Raising a lower bound a few operators at a time: one S–O σ bond and two lone pairs of the sulfite ion

The sulfite ion (O₃S²⁻, SMILES O=S([O-])[O-], with its heavy atoms numbered from the left). Bond lengths in Å: O1–S 1.56. We keep 6 electrons in 5 localized RHF/6-31G orbitals, and freeze the other 36. Filled in the mean field: 1 = σ(O1–S), 2 = p(O1), 3 = p(O3). Empty: 4 = σ*(O1–S), 5 = outer p(O1). Outer orbitals lie beyond the valence shells.

Let a_p and b_p remove an up and a down electron from orbital p, and E_pq = a_p†a_q + b_p†b_q. Then H = Σ h_pq E_pq + ½ Σ (pq|rs) (E_pq E_rs − δ_qr E_ps) is defined by these rounded integrals, with h_pq = h_qp and (pq|rs) = (qp|rs) = (rs|pq). Any others are set to zero. That can drop small repulsion integrals, apart from their mean field, which we add to h. With that and the rounding, this H is only a model of the active space. Energies are in millihartree.
h11 = −2878, h22 = −2258, h33 = −1660, h44 = −1694, h55 = −875, h12 = 29, h13 = 1, h14 = −317, h15 = 4, h23 = −8, h24 = −14, h25 = 430, h34 = −39, h35 = −12, h45 = −14
(11|11) = 734, (11|22) = 580, (11|33) = 259, (11|44) = 583, (11|55) = 513, (22|22) = 697, (22|33) = 218, (22|44) = 493, (22|55) = 616, (33|33) = 697, (33|44) = 287, (33|55) = 220, (44|44) = 517, (44|55) = 452, (55|55) = 578
(12|12) = 47, (13|13) = 3, (14|14) = 148, (15|15) = 14, (24|24) = 22, (25|25) = 143, (34|34) = 20, (35|35) = 4, (45|45) = 20
(11|13) = 15, (11|14) = 93, (11|23) = −2, (11|25) = −129, (11|34) = 36, (11|35) = 8, (11|45) = −3, (22|13) = 19, (22|14) = 156, (22|23) = −8, (22|25) = −173, (22|34) = 31, (22|35) = 12, (22|45) = −2, (33|12) = −14, (33|13) = −7, (33|14) = −34, (33|15) = −2, (33|23) = −8, (33|24) = 8, (33|25) = −6, (33|34) = −75, (33|35) = −25, (33|45) = 15, (44|13) = 9, (44|14) = 64, (44|23) = −3, (44|25) = −115, (44|34) = 25, (44|35) = 3, (44|45) = −2, (55|13) = 16, (55|14) = 134, (55|23) = −6, (55|25) = −150, (55|34) = 26, (55|35) = 11, (55|45) = −2
(12|15) = −13, (12|23) = 2, (12|24) = 22, (12|35) = −3, (12|45) = −25, (13|14) = 17, (13|25) = −10, (14|23) = −5, (14|25) = −86, (14|34) = 10, (14|35) = 6, (15|23) = −2, (15|24) = −14, (15|45) = 12, (23|24) = 2, (23|25) = 5, (23|34) = 2, (24|34) = −2, (24|35) = −2, (24|45) = −15, (25|34) = −11, (25|35) = −4, (34|35) = 6, (34|45) = −2, (35|45) = 2

E₀ is the lowest energy of this finite-basis H for N↑ = 3 up and N↓ = 3 down electrons. Write u_p = a_p†a_p and d_p = b_p†b_p for the occupations. ⟨H⟩ is linear in the moments, the expectation values of normal-ordered products, which make up the reduced density matrices (RDMs). As H is real, we can take the state to be real, so that a product and its adjoint have the same moment. We also average every state over exchanging up and down, so that ⟨d1⟩ = ⟨u1⟩ and so on. Minimizing ⟨H⟩ over all values of the moments that meet a chosen set of necessary conditions is a semidefinite program, and gives a lower bound (the variational 2-RDM method, or bootstrap).

The N-representability conditions that we impose are:
- Sum rules: ⟨(N↑ − 3)X⟩ = ⟨(N↓ − 3)X⟩ = 0, where X is 1, a_p†a_q or b_p†b_q.
- Box bounds: a product of occupations has a moment between 0 and 1, and any other moment is within ±0.5.
- ⟨A†A⟩ ≥ 0 for each single operator A that is a product of one or two creators or annihilators.
- The square O†O has ⟨O†O⟩ ≥ 0 for every real combination O of the operators in a chosen basis, so that their moment matrix ⟨A†B⟩ is positive semidefinite. It has a block for each way of changing N↑ and N↓, up to exchanging them: a†a (with b†b and 1), a†b, aa, ba, a†a†, a†b†, a and a†. Complete blocks give the P (pair), Q (hole pair) and G (particle–hole) conditions.

This H is small enough to diagonalize, so we do that first. To make a trial state, we take the main kets of the exact lowest state, and optimize and round their amplitudes. This trial state, which we don't normalize, gives an upper bound. In its kets, pq creates the singlet pair a_p†b_q† + a_q†b_p†, and pp creates a_p†b_p†.
ψ = 1000|11 22 33⟩ − 72|22 33 44⟩ − 55|11 33 55⟩ + 25|14 25 33⟩ − 20|11 33 44⟩ − 11|11 22 44⟩ − 8|12 33 45⟩ + 8|13 22 44⟩ + 6|11 25 34⟩ + 6|33 44 55⟩ − 3|11 23 44⟩ − 3|14 22 35⟩ − 3|22 33 55⟩ + 2|11 22 35⟩ − 2|11 22 45⟩ − 2|11 23 55⟩ + 2|11 24 35⟩
Its energy is U ≈ −7365.092, and its correlation energy, counted from its first ket, is 29. The orbitals hold 1.99, 1.99, 2.00, 0.02 and 0.01 electrons, each rounded separately. By the gap we mean U minus the lower bound, and by a gain or loss a rise or fall of the lower bound. We also solve with complete blocks beforehand, and use that bound and E₀ to judge our progress and decide when to stop.

We start from 85 operators, and add 8 by a quick search that, after each solve, takes the candidate with the highest estimated gain per operator. That gives this basis:
Complete blocks: a†b, ba, a†a†, a†b†
Block a†a: a1†a4, a2†a5, a4†a1, a5†a2, b1†b4, b3†b4, b4†b1, b5†b2
The bound is then −7368.97.

At each step we look for single operators or small groups that would rule out the current minimizer, and shortlist them, mainly by cheap estimates that use ψ. We try each candidate by solving again, and keep the one that raises the bound most per operator. Those that we show or work through are picked afterwards: the winner, and a sample that favours large gains and violations. Choices are made before rounding, and ties or very near ties are broken arbitrarily. Gains, losses and computed bounds follow from the rounded gaps, so a very small gain or loss shows as zero. Moments, matrix entries, weights and other diagnostics are each rounded from unrounded values, so they can disagree in the last digits, or show as zero when small. Numbers are computed in floating point unless they are called proved. Proved bounds are rounded outwards, and the windows between them come from the printed numbers, as do percentages. By the minimizer we mean the optimal moments, taken near their analytic centre if they aren't unique.

The dual solution is a certificate: it writes ⟨H⟩ as the bound plus nonnegative terms, such as weighted squares. A term's slack is its value in ψ, so the slacks add up to the gap and show where the bound, or ψ, falls short. In a tight certificate, an operator's square can therefore have a large weight only if the operator nearly annihilates ψ. A certificate's split into squares isn't unique, so squares that we quote in different places can come from different splits. If a square averages to −v at the minimizer, forcing it up to zero should raise the bound by about kv²/2, where k is its stiffness. A new operator often gains more than that, since it allows other squares too. One extra solve gives the stiffness of every square: 1/k = gᵀ(∇²Φ)⁻¹g, where g is the gradient of that average with respect to the independent moments, and Φ = −μ Σ log det is the interior-point solver's barrier, summed over the blocks and scalar inequalities, at the central path's point with μ = gap/200.

Step 1. The gap is 3.88. We try 29 candidates, and show 10.
add | lowest eigenvector of the enlarged matrix | eigenvalue −v | eigenvector's square in ψ | k | kv²/2 | gain
u1 | 0.6 a2†a5 − 0.6 b1†b4 − 0.6 a1†a4 − 0.017 u1 + … | −0.00027 | 0.00062 | 390000 | 0.01 | 0.05
u3 | 0.6 a1†a4 + 0.6 b1†b4 − 0.5 a2†a5 + 0.015 u3 + … | −0.00021 | 0.00057 | 480000 | 0.01 | 0.03
a3†a5 | 0.7 a3†a5 + 0.4 a1†a4 + 0.4 b1†b4 − 0.3 a2†a5 + … | −0.0026 | 0.00063 | 67000 | 0.23 | 0.32
u4 | a2†a5 − 0.2 b1†b4 + 0.1 u4 − 0.08 a1†a4 + … | −0.00016 | 0.00032 | 1100000 | 0.01 | 0.04
u5 | 0.9 a1†a4 + 0.4 b1†b4 − 0.2 u5 + 0.1 b3†b4 + … | −0.00022 | 0.00044 | 1100000 | 0.03 | 0.07
d2 | 0.6 b1†b4 + 0.6 a1†a4 − 0.5 a2†a5 + 0.017 d2 + … | −0.00027 | 0.00062 | 370000 | 0.01 | 0.04
b2†b5 | 0.7 b2†b5 + 0.7 a2†a5 − 0.07 b3†b4 − 0.05 a4†a1 + … | −0.0019 | 0.00024 | 130000 | 0.23 | 0.38
b3†b5 | 0.7 b3†b5 + 0.5 b1†b4 + 0.5 a1†a4 − 0.2 a2†a5 + … | −0.0024 | 0.00060 | 80000 | 0.23 | 0.32
b4†b3 | 0.9 a2†a5 − 0.5 a1†a4 − 0.1 b3†b4 − 0.03 b4†b3 + … | −0.00076 | 0.00058 | 640000 | 0.18 | 0.44
d5 | 0.9 b1†b4 + 0.4 a1†a4 − 0.2 d5 + 0.1 a2†a5 + … | −0.00022 | 0.00039 | 910000 | 0.02 | 0.05
We keep b4†b3, which moves an electron from p(O3) to σ*(O1–S). The new certificate has b4†b3 in the square of a2†a5 − 0.65 a1†a4 − 0.44 b1†b4 − 0.013 b4†b3 + …, with weight 995, and its cross terms with b4†b3 supply −26 of the coefficient −44 of ⟨a2†b3†b4a5⟩ in ⟨H⟩.

Step 2. The gap is 3.44. We try 25 candidates, and show 6.
Slack in each block or other part of the certificate, leaving out any that rounds to zero: a†a 0.47, a†b 1.07, ba 0.14, a†a† 0.74, a†b† 1.02.
Terms with most slack, taking at most one from each block: the square of a2†b2 − 0.66 a5†b5 + 0.58 a1†b1 − 0.55 a4†b4 + … with weight 110 has 0.7; the square of a2†b5† + a5†b2† − 0.94 a2†b2† − 0.57 a1†b4† + … with weight 70 has 0.5.
The minimizer has ⟨a1†b3†b5a4⟩ = −0.020 (−0.003 in ψ; coefficient 24 in ⟨H⟩, counting every term with this moment). For A = b3†b5, B = b1†b4, C = a4†a1 and D = a5†a2,
⟨A†A⟩ = ⟨u5⟩ − ⟨u3u5⟩ = 0.0007
⟨A†B⟩ = −⟨a1†a5†a4a3⟩ = 0.00017, ⟨B†B⟩ = ⟨u4⟩ − ⟨u1u4⟩ = 0.0080
⟨A†C⟩ = ⟨a1†b3†b5a4⟩ = −0.0199, ⟨B†C⟩ = ⟨a1†b1†b4a4⟩ = −0.0746, ⟨C†C⟩ = ⟨u1⟩ − ⟨u1u4⟩ = 0.99
⟨A†D⟩ = ⟨a2†b3†b5a5⟩ = 0.013, ⟨B†D⟩ = ⟨a1†b2†b5a4⟩ = 0.039, ⟨C†D⟩ = −⟨a1†a5†a4a2⟩ = −0.01, ⟨D†D⟩ = ⟨u2⟩ − ⟨u2u5⟩ = 0.99
So O = A + 0.8B + 0.1C − 0.04D has ⟨O†O⟩ = −0.0018, against 0.0022 in ψ.
Adding b3†b5 would give the enlarged matrix the lowest eigenvalue −0.0023, whose eigenvector's square has stiffness 81000, which suggests a gain of 0.21. It gains 0.31.
Other candidates:
add | eigenvector | −v | in ψ | k | kv²/2 | gain
1 | 0.7 a1†a4 + 0.6 b1†b4 − 0.4 a2†a5 + 0.02 + … | −0.00039 | 0.00066 | 270000 | 0.02 | 0.07
a3†a5 | 0.7 a3†a5 + 0.5 a1†a4 − 0.4 a2†a5 + 0.3 b1†b4 + … | −0.0027 | 0.00059 | 64000 | 0.23 | 0.34
u4 | 0.9 a2†a5 − 0.3 b1†b4 + 0.2 u4 − 0.1 a1†a4 + … | −0.00025 | 0.00036 | 910000 | 0.03 | 0.09
u5 | 0.9 a1†a4 + 0.4 b1†b4 − 0.2 u5 + 0.07 b4†b1 + … | −0.00024 | 0.00037 | 1200000 | 0.03 | 0.09
b2†b5 | 0.7 b2†b5 + 0.7 a2†a5 − 0.05 a1†a4 − 0.05 b4†b1 + … | −0.0024 | 0.00029 | 130000 | 0.37 | 0.60
We keep b2†b5, which moves an electron from outer p(O1) to p(O1). To see why b2†b5 and a5†a2 go together, note that b2†b5|11 33 55⟩ = a5†a2|11 22 33⟩. These kets have amplitudes −55 and 1000 in ψ, so they cancel in b2†b5 + 0.055 a5†a2. Its square averages to 0.0018 in ψ, against 0.0048 for b2†b5 alone. The new certificate has b2†b5 in the square of a2†a5 + 0.86 b2†b5 − 0.85 a1†a4 − 0.12 b4†b1 + 0.06 a5†a2 + …, with weight 519, and its cross terms with b2†b5 supply −109 of the coefficient −288 of ⟨a1†a2†a5a4⟩ in ⟨H⟩.

Step 3. The gap is 2.840. We try 29 candidates.
As a check, we then solve for each operator not yet in block a†a, with these gains: the constant → 0.116; u1 → 0.129; a1†a2 → 0.000; a1†a3 → 0.002; a1†a5 → 0.001; a2†a1 → 0.000; u2 → 0.127; a2†a3 → 0.014; a2†a4 → 0.008; a3†a1 → 0.046; a3†a2 → 0.017; u3 → 0.114; a3†a4 → 0.020; a3†a5 → 0.247; a4†a2 → 0.000; a4†a3 → 0.110; u4 → 0.149; a4†a5 → 0.001; a5†a1 → 0.001; a5†a3 → 0.178; a5†a4 → 0.001; u5 → 0.147; d1 → 0.128; b1†b2 → 0.000; b1†b3 → 0.002; b1†b5 → 0.002; b2†b1 → 0.000; d2 → 0.122; b2†b3 → 0.013; b2†b4 → 0.004; b3†b1 → 0.045; b3†b2 → 0.003; d3 → 0.114; b3†b5 → 0.220; b4†b2 → 0.000; d4 → 0.161; b4†b5 → 0.000; b5†b1 → 0.001; b5†b3 → 0.201; b5†b4 → 0.000; d5 → 0.112.
The best of these is also the best of our candidates. We keep a3†a5, which moves an electron from outer p(O1) to p(O3). Since a3†a5 puts an electron into the nearly full p(O3), it nearly annihilates ψ, and its square averages to about 0 there. The new certificate has a3†a5 in the square of a1†a4 + 0.36 b1†b4 − 0.25 b2†b5 + 0.14 a3†a5 + 0.08 b4†b1 + …, with weight 892, and its cross terms with a3†a5 supply 22 of the coefficient 24 of ⟨a1†b3†b5a4⟩ in ⟨H⟩.

Step 4. The gap is 2.593. We try 29 candidates, and show 8.
The minimizer has ⟨u5a1†a4⟩ = 0.0017 (0.0000 in ψ; coefficient 488 in ⟨H⟩) and ⟨a1†b2†b5a4⟩ = 0.041 (0.033 in ψ; coefficient −344 in ⟨H⟩). For A = a1†a4, B = u5, C = b4†b1 and D = b5†b2,
⟨A†A⟩ = ⟨u4⟩ − ⟨u1u4⟩ = 0.007743
⟨A†B⟩ = ⟨u5a1†a4⟩ = 0.001749, ⟨B†B⟩ = ⟨u5⟩ = 0.00567
⟨A†C⟩ = ⟨a1†b1†b4a4⟩ = −0.07410, ⟨B†C⟩ = ⟨d5a1†a4⟩ = 0.0008, ⟨C†C⟩ = ⟨u1⟩ − ⟨u1u4⟩ = 0.992
⟨A†D⟩ = ⟨a1†b2†b5a4⟩ = 0.04138, ⟨B†D⟩ = ⟨d5a2†a5⟩ = −0.0008, ⟨C†D⟩ = −⟨a1†a5†a4a2⟩ = −0.0056, ⟨D†D⟩ = ⟨u2⟩ − ⟨u2u5⟩ = 0.994
So O = A − 0.3B + 0.075C − 0.04D has ⟨O†O⟩ = −0.000073, against 0.0012 in ψ.
Adding u5 would give eigenvalue −0.00046 and stiffness 940000, so we expect 0.10. It gains 0.171.
Other candidates:
add | eigenvector | −v | in ψ | k | kv²/2 | gain
u1, u3 | 0.7 a2†a5 + 0.4 b2†b5 − 0.3 a1†a4 − 0.3 b1†b4 + … | −0.0011 | 0.0011 | 150000 | 0.091 | 0.298
u4 | 0.9 a2†a5 + 0.3 b2†b5 + 0.2 u4 − 0.2 b1†b4 + … | −0.00046 | 0.00059 | 620000 | 0.066 | 0.168
d1 | 0.5 a2†a5 − 0.5 a1†a4 + 0.5 b2†b5 − 0.03 d1 + … | −0.00068 | 0.00094 | 130000 | 0.030 | 0.099
b3†b1 | 0.8 b2†b5 − 0.5 b3†b1 + 0.2 b1†b4 − 0.2 a1†a4 + … | −0.00017 | 0.00014 | 930000 | 0.013 | 0.062
d4 | 0.8 b2†b5 + 0.4 a2†a5 − 0.3 a1†a4 + 0.2 d4 + … | −0.00043 | 0.00054 | 640000 | 0.059 | 0.180
b5†b3 | 0.7 a1†a4 + 0.6 b1†b4 − 0.4 a2†a5 + 0.008 b5†b3 + … | −0.000055 | 0.00020 | 8400000 | 0.013 | 0.038
d5 | 0.9 b1†b4 + 0.3 a1†a4 − 0.3 d5 − 0.2 b3†b4 + … | −0.00043 | 0.00053 | 830000 | 0.077 | 0.141
We keep d4, which counts the down electrons in σ*(O1–S).

Step 5. The gap is 2.413. We try 31 candidates, and show 10.
Slack by part: a†a 0.46, a†b 0.72, ba 0.11, a†a† 0.28, a†b† 0.84.
(a) The minimizer has ⟨a1†b5†b1a5⟩ = −0.0018 (−0.0004 in ψ; coefficient 28 in ⟨H⟩) and ⟨u1u5⟩ = 0.0049 (0.0041 in ψ). For A = a1†a5, B = b1†b5 and C = b2†b4,
⟨A†A⟩ = ⟨u5⟩ − ⟨u1u5⟩ = 0.0007
⟨A†B⟩ = ⟨a1†b5†b1a5⟩ = −0.0018, ⟨B†B⟩ = ⟨u5⟩ − ⟨u1u5⟩ = 0.0007
⟨A†C⟩ = ⟨a1†b4†b2a5⟩ = 0.0016, ⟨B†C⟩ = −⟨a1†a4†a5a2⟩ = 0, ⟨C†C⟩ = ⟨u4⟩ − ⟨u2u4⟩ = 0.001
So O = A + 0.8B − 0.6C has ⟨O†O⟩ = −0.0033, against 0.00046 in ψ.
Adding a1†a5, b1†b5 and b2†b4 would give eigenvalue −0.0018 and stiffness 260000, so we expect 0.42. They gain 0.316, and separately they gain 0.001, 0.004 and 0.001.
(b) The minimizer has ⟨a1†b4†b2a5⟩ = 0.0016 (0.0006 in ψ; coefficient −56 in ⟨H⟩) and ⟨a1†b5†b1a5⟩ = −0.0018 (−0.0004 in ψ; coefficient 28 in ⟨H⟩). For A = a1†a5, B = b1†b5, C = a2†a4 and D = b2†b4,
⟨A†A⟩ = ⟨u5⟩ − ⟨u1u5⟩ = 0.0007
⟨A†B⟩ = ⟨a1†b5†b1a5⟩ = −0.0018, ⟨B†B⟩ = ⟨u5⟩ − ⟨u1u5⟩ = 0.0007
⟨A†C⟩ = −⟨a1†a4†a5a2⟩ = 0, ⟨B†C⟩ = ⟨a1†b4†b2a5⟩ = 0.0016, ⟨C†C⟩ = ⟨u4⟩ − ⟨u2u4⟩ = 0.0009
⟨A†D⟩ = ⟨a1†b4†b2a5⟩ = 0.0016, ⟨B†D⟩ = −⟨a1†a4†a5a2⟩ = 0, ⟨C†D⟩ = ⟨a2†b4†b2a4⟩ = −0.0015, ⟨D†D⟩ = ⟨u4⟩ − ⟨u2u4⟩ = 0.0009
So O = A + B − 0.8C − 0.8D has ⟨O†O⟩ = −0.0081, against 0.00035 in ψ.
Adding a1†a5, a2†a4, b1†b5 and b2†b4 would give eigenvalue −0.0026 and stiffness 190000, so we expect 0.64. They gain 0.463.
Gains from other candidates: a1†a5, a2†a4 and b1†b5 → 0.327; a1†a5 and b1†b5 → 0.180; a4†a3 → 0.104; u4 → 0.007; a5†a3 → 0.042; b1†b5 → 0.004; d2 → 0.075; d5 → 0.021.
We keep a1†a5, a2†a4, b1†b5 and b2†b4. Since a2†a4 puts an electron into the nearly full p(O1), it nearly annihilates ψ, and its square averages to only 0.0011 there. The new certificate has a2†a4 in the square of b1†b5 + 0.94 a1†a5 − 0.84 a2†a4 − 0.78 b2†b4 + …, with weight 87.

Step 6. The gap is 1.950. We try 29 candidates, and show 9.
add | eigenvector | −v | in ψ | k | kv²/2 | gain
1 | 0.5 a1†a4 + 0.5 b1†b4 − 0.5 a2†a5 + 0.05 + … | −0.0027 | 0.0029 | 28000 | 0.10 | 0.233
u1 | 0.5 a1†a4 − 0.5 a2†a5 + 0.5 b1†b4 + 0.05 u1 + … | −0.0027 | 0.0030 | 27000 | 0.10 | 0.235
u2 | 0.5 a1†a4 + 0.5 b1†b4 − 0.5 a2†a5 + 0.05 u2 + … | −0.0027 | 0.0030 | 27000 | 0.10 | 0.236
u3 | 0.5 a1†a4 + 0.5 b1†b4 − 0.5 a2†a5 + 0.05 u3 + … | −0.0026 | 0.0029 | 28000 | 0.095 | 0.231
a4†a2 | 0.6 b1†b5 − 0.5 b2†b4 − 0.5 a2†a4 − 0.013 a4†a2 + … | −0.000086 | 0.00020 | 2400000 | 0.009 | 0.021
d1 | 0.5 a1†a4 + 0.5 b1†b4 − 0.5 a2†a5 + 0.05 d1 + … | −0.0027 | 0.0030 | 27000 | 0.10 | 0.234
d2 | 0.5 a1†a4 + 0.5 b1†b4 − 0.5 a2†a5 + 0.05 d2 + … | −0.0027 | 0.0030 | 27000 | 0.10 | 0.235
b4†b2 | 0.6 a1†a5 − 0.5 a2†a4 − 0.4 b2†b4 − 0.013 b4†b2 + … | −0.000094 | 0.00020 | 2100000 | 0.009 | 0.022
d5 | 0.8 b1†b4 − 0.3 b3†b4 − 0.3 a2†a5 − 0.1 d5 + … | −0.000058 | 0.00016 | 1100000 | 0.002 | 0.008
We keep u2, which counts the up electrons in p(O1).

Step 7. The gap is 1.714. We try 31 candidates, and show 7.
Slack by part: a†a 0.48, a†b 0.25, ba 0.08, a†a† 0.47, a†b† 0.43.
The minimizer has ⟨a1†b5†b4a2⟩ = 0.0025 (0.0010 in ψ; coefficient −100 in ⟨H⟩) and ⟨a1†a5†a4a2⟩ = 0.0048 (0.0042 in ψ; coefficient 244 in ⟨H⟩). For A = a4†a5, B = b4†b5, C = a1†a2 and D = b1†b2,
⟨A†A⟩ = ⟨u5⟩ − ⟨u4u5⟩ = 0.0039
⟨A†B⟩ = ⟨a4†b5†b4a5⟩ = 0.0008, ⟨B†B⟩ = ⟨u5⟩ − ⟨u4u5⟩ = 0.0039
⟨A†C⟩ = ⟨a1†a5†a4a2⟩ = 0.0048, ⟨B†C⟩ = ⟨a1†b5†b4a2⟩ = 0.0025, ⟨C†C⟩ = ⟨u2⟩ − ⟨u1u2⟩ = 0.0062
⟨A†D⟩ = ⟨a1†b5†b4a2⟩ = 0.0025, ⟨B†D⟩ = ⟨a1†a5†a4a2⟩ = 0.0048, ⟨C†D⟩ = ⟨a1†b2†b1a2⟩ = 0.0009, ⟨D†D⟩ = ⟨u2⟩ − ⟨u1u2⟩ = 0.0062
So O = A + B − 0.8C − 0.8D has ⟨O†O⟩ = −0.0049, against 0.0016 in ψ.
Adding a1†a2, a4†a5, b1†b2 and b4†b5 would give eigenvalue −0.0017 and stiffness 310000, so we expect 0.45. They gain 0.527.
Other candidates:
add | eigenvector | −v | in ψ | k | kv²/2 | gain
u3 | 0.8 a1†a4 + 0.4 b1†b4 − 0.3 a2†a5 − 0.2 u3 + … | −0.00014 | 0.00031 | 1500000 | 0.015 | 0.048
u3, a3†a4, d2, d5 | 0.5 a2†a5 − 0.5 a3†a4 − 0.4 a1†a4 + 0.3 u3 + … | −0.00029 | 0.00023 | 930000 | 0.039 | 0.158
a4†a3 | 0.6 b2†b5 − 0.6 b3†b4 − 0.3 a1†a4 − 0.02 a4†a3 + … | −0.00023 | 0.00017 | 870000 | 0.023 | 0.101
d2 | 0.6 a1†a4 − 0.5 b2†b5 + 0.4 b3†b4 − 0.2 d2 + … | −0.000062 | 0.00020 | 560000 | 0.001 | 0.006
d3 | 0.8 a1†a4 + 0.4 b1†b4 − 0.3 a2†a5 − 0.2 d3 + … | −0.00014 | 0.00030 | 1300000 | 0.013 | 0.048
b4†b2 | 0.6 a2†a4 − 0.5 a1†a5 + 0.5 b2†b4 + 0.019 b4†b2 + … | −0.00022 | 0.00026 | 1300000 | 0.031 | 0.059
We keep a1†a2, a4†a5, b1†b2 and b4†b5.

Step 8. The gap is 1.187. We try 29 candidates, and show 8.
The off-diagonal moments that lower the minimizer's energy most, relative to ψ, are ⟨a2†b2†b5a5⟩ = −0.059 (−0.055 in ψ; coefficient 286 in ⟨H⟩), ⟨a1†b1†b4a4⟩ = −0.0748 (−0.0714 in ψ; coefficient 296 in ⟨H⟩), ⟨d2a2†a5⟩ = 0.0013 (0.0000 in ψ; coefficient −692 in ⟨H⟩) and ⟨u1a2†a5⟩ = 0.0017 (0.0000 in ψ; coefficient −464 in ⟨H⟩).
add | eigenvector | −v | in ψ | k | kv²/2 | gain
a1†a3 | 0.6 a2†a5 + 0.4 b2†b5 + 0.4 a4†a5 + 0.08 a1†a3 + … | −0.000043 | 0.00032 | 4700000 | 0.004 | 0.013
a2†a1, a5†a4 | 0.5 b4†b5 − 0.5 b1†b2 + 0.4 a2†a1 − 0.3 a5†a4 + … | −0.00059 | 0.00038 | 430000 | 0.075 | 0.157
a3†a2 | 0.5 a3†a2 − 0.4 a3†a5 − 0.4 b4†b5 − 0.4 a4†a5 + … | −0.000074 | 0.00026 | 1400000 | 0.004 | 0.006
a4†a3 | 0.6 b2†b5 − 0.5 b3†b4 + 0.4 a2†a5 − 0.02 a4†a3 + … | −0.00025 | 0.00019 | 1100000 | 0.034 | 0.116
a5†a3 | 0.8 a1†a4 + 0.4 b1†b4 − 0.2 b2†b5 + 0.01 a5†a3 + … | −0.000092 | 0.00018 | 6700000 | 0.028 | 0.059
b1†b3 | 0.6 a2†a5 + 0.5 b2†b5 + 0.3 b4†b5 + 0.09 b1†b3 + … | −0.000053 | 0.00030 | 3500000 | 0.005 | 0.015
b2†b1, b5†b4 | 0.5 a4†a5 − 0.5 a1†a2 + 0.4 b2†b1 − 0.3 b5†b4 + … | −0.00059 | 0.00038 | 440000 | 0.077 | 0.157
d3 | 0.7 a1†a4 + 0.5 b1†b4 − 0.3 a2†a5 − 0.2 d3 + … | −0.00016 | 0.00031 | 1300000 | 0.017 | 0.038
We keep a4†a3, which moves an electron from p(O3) to σ*(O1–S).

Step 9. The gap is 1.071. We try 29 candidates, and show 6.
Slack by part: a†a 0.54, a†b 0.20, ba 0.05, a†a† 0.14, a†b† 0.14.
Terms with most slack: the square of a1†a4 − 0.82 a2†a5 + 0.68 a4†a5 + 0.67 b4†b5 + … with weight 203 has 0.21; the square of a2†b4 − 0.9 a2†b1 + 0.75 a4†b5 − 0.74 a1†b2 + … with weight 60 has 0.11.
The minimizer has ⟨a1†a5†a4a2⟩ = 0.0046 (0.0042 in ψ; coefficient 244 in ⟨H⟩) and ⟨a1†b4†b5a2⟩ = 0.0004 (0.0008 in ψ; coefficient −100 in ⟨H⟩). For A = a4†a5, B = b2†b1, C = a1†a2 and D = b5†b4,
⟨A†A⟩ = ⟨u5⟩ − ⟨u4u5⟩ = 0.00441
⟨A†B⟩ = ⟨a1†b4†b5a2⟩ = 0.00035, ⟨B†B⟩ = ⟨u1⟩ − ⟨u1u2⟩ = 0.00459
⟨A†C⟩ = ⟨a1†a5†a4a2⟩ = 0.00462, ⟨B†C⟩ = ⟨a1†b1†b2a2⟩ = 0.00167, ⟨C†C⟩ = ⟨u2⟩ − ⟨u1u2⟩ = 0.00673
⟨A†D⟩ = ⟨a4†b4†b5a5⟩ = 0.00149, ⟨B†D⟩ = ⟨a1†a5†a4a2⟩ = 0.00462, ⟨C†D⟩ = ⟨a1†b4†b5a2⟩ = 0.00035, ⟨D†D⟩ = ⟨u4⟩ − ⟨u4u5⟩ = 0.0070
So O = A + 0.9B − 0.8C − 0.7D has ⟨O†O⟩ = −0.00082, against 0.0015 in ψ.
Adding b2†b1 and b5†b4 would give eigenvalue −0.00059 and stiffness 470000, so we expect 0.082. They gain 0.171, and separately they gain 0.034 and 0.027.
Gains from other candidates: a2†a1 and a5†a4 → 0.170; a2†a1, b2†b1 and b5†b4 → 0.189; u3 → 0.056; a5†a3 → 0.068; d5 → 0.017.
We keep b2†b1 and b5†b4.

Step 10. The gap is 0.900. We try 27 candidates, and show 6.
add | eigenvector | −v | in ψ | k | kv²/2 | gain
u3 | 0.8 b1†b4 + 0.4 a1†a4 − 0.3 b2†b5 − 0.2 u3 + … | −0.00021 | 0.00031 | 1300000 | 0.029 | 0.072
a5†a1 | 0.7 a2†a4 − 0.5 b1†b5 + 0.3 b2†b4 + 0.012 a5†a1 + … | −0.000081 | 0.000079 | 2900000 | 0.010 | 0.024
a5†a3 | 0.7 b1†b4 + 0.6 a1†a4 − 0.2 b2†b5 + 0.011 a5†a3 + … | −0.00012 | 0.00015 | 4400000 | 0.032 | 0.074
d3 | 0.7 b1†b4 + 0.5 a1†a4 − 0.3 b2†b5 − 0.2 d3 + … | −0.00020 | 0.00031 | 1500000 | 0.030 | 0.072
b4†b2 | 0.6 a1†a5 − 0.6 b1†b5 − 0.4 b2†b4 − 0.023 b4†b2 + … | −0.000094 | 0.00025 | 170000 | 0.001 | 0.003
b5†b3 | 0.8 a1†a4 + 0.5 b1†b4 − 0.2 a2†a5 + 0.011 b5†b3 + … | −0.00011 | 0.00015 | 6700000 | 0.041 | 0.078
We keep b5†b3, which moves an electron from p(O3) to outer p(O1).

Step 11. The gap is 0.822. We try 29 candidates, and show 9.
add | eigenvector | −v | in ψ | k | kv²/2 | gain
a3†a2 | 0.6 a3†a2 − 0.5 a3†a5 − 0.3 b1†b5 − 0.3 b2†b5 + … | −0.000062 | 0.000094 | 1300000 | 0.002 | 0.009
u3 | 0.8 b1†b4 + 0.4 a1†a4 − 0.3 b2†b5 − 0.2 u3 + … | −0.00019 | 0.00028 | 1300000 | 0.023 | 0.063
a4†a2, b4†b2 | 0.7 a1†a5 − 0.7 b1†b5 + 0.1 a1†a2 − 0.1 b2†b1 + … | −0.00039 | 0.000082 | 110000 | 0.008 | 0.017
u5 | 0.8 b1†b4 + 0.6 a1†a4 − 0.1 u5 − 0.1 b2†b5 + … | −0.000066 | 0.00018 | 2800000 | 0.006 | 0.014
d1 | 0.7 b1†b4 + 0.5 a1†a4 + 0.3 a2†a5 − 0.2 d1 + … | −0.00016 | 0.00024 | 1900000 | 0.024 | 0.051
d2 | 0.6 a1†a4 − 0.5 b1†b4 − 0.5 a2†a5 + 0.2 d2 + … | −0.000084 | 0.00018 | 390000 | 0.001 | 0.006
d3 | 0.7 b1†b4 + 0.5 a1†a4 − 0.3 b2†b5 − 0.2 d3 + … | −0.00018 | 0.00028 | 1600000 | 0.026 | 0.061
b4†b2 | 0.6 a1†a5 − 0.5 b1†b5 − 0.4 b2†b4 − 0.022 b4†b2 + … | −0.000068 | 0.00023 | 190000 | <0.001 | 0.001
d5 | 0.7 a1†a4 + 0.6 b1†b4 − 0.3 a2†a5 − 0.1 d5 + … | −0.000074 | 0.00018 | 2800000 | 0.008 | 0.020
We keep u3, which counts the up electrons in p(O3).

With 18 operators added, the bound is −7365.851 and the gap is 0.759. We stop here, because little is left to gain in this way.

To judge what completing one block would gain, we can add up kv²/2 over the negative eigenvectors that it would have at the last minimizer:
block | lowest eigenvalue | Σ kv²/2 | gain
a†a | −0.00056 | 0.18 | 0.305
aa | 0 | 0 | 0.000
Completing every block, which gives all of P, Q and G, would leave a gap of 0.454. Adding the T1 and T2 conditions as well, ⟨O†O + OO†⟩ ≥ 0 for every cubic O, would leave 0.062.

To see which of the first 10 choices still matter, we take each out of the final basis in turn:
operators | gain when added | loss if removed now
b4†b3 | 0.44 | 0.137
b2†b5 | 0.60 | 1.256
a3†a5 | 0.247 | 0.109
d4 | 0.180 | 0.028
a1†a5, a2†a4, b1†b5, b2†b4 | 0.463 | 1.031
u2 | 0.236 | 0.068
a1†a2, a4†a5, b1†b2, b4†b5 | 0.527 | 0.753
a4†a3 | 0.116 | 0.151
b2†b1, b5†b4 | 0.171 | 0.191
b5†b3 | 0.078 | 0.069

Call an orbital full if it holds over 1.5 electrons in ψ, empty if under 0.5, and otherwise half-full. This is what the bound loses when a whole class of operators is taken out of the basis, leaving aside the constant and any linear operators:
takes electrons from | puts them into | operators | loss
full | full | 14 | 1.299
empty | full | 16 | 54.4
full | empty | 13 | 54.4
empty | empty | 8 | 1.099
full, full | – | 9 | 1.018
empty, full | – | 12 | 0.113
empty, empty | – | 4 | 1.018
– | full, full | 12 | 31.0
– | empty, full | 18 | 29.8
– | empty, empty | 5 | 2.022

The sum-of-squares certificate for the conditions that we chose, rounded to rational numbers and verified in exact arithmetic, proves E₀ ≥ −7365.852. These are some of its main squares:
weight | operator | slack
661 | a2†a5 + 0.81 b2†b5 − 0.37 a1†a4 − 0.34 b1†b4 + … | 0.13
532 | a1†a4 + 0.68 b1†b4 + 0.47 b2†b5 + 0.11 a3†a5 + … | 0.08
353 | a2†b2† + 0.33 a1†b1† + 0.06 a5†b5† + 0.04 a4†b4† + … | 0.01
309 | b5a5 + 0.26 b4a4 + 0.06 b2a2 + … | 0.01
304 | a1†b4 − 0.5 a2†b5 + 0.37 a4†b4 + 0.33 a1†b1 + … | 0.03
87 | b2†b5 − 0.82 b1†b4 − 0.2 b3†b4 + 0.12 a2†a4 + … | 0.01
Note that a2†b2†|11 33 55⟩ = a5†b5†|11 22 33⟩. These kets have amplitudes −55 and 1000 in ψ, so they cancel in a2†b2† + 0.055 a5†b5†. Its square averages to 0.00040 in ψ, against 0.0034 for a2†b2† alone.

With the trial state, we have proved −7365.852 ≤ E₀ ≤ −7365.092, a window of 0.760, or 2.6% of ψ's correlation energy. Our earlier diagonalization gave E₀ ≈ −7365.150, so the lower bound is off by 0.702 and the upper by 0.058.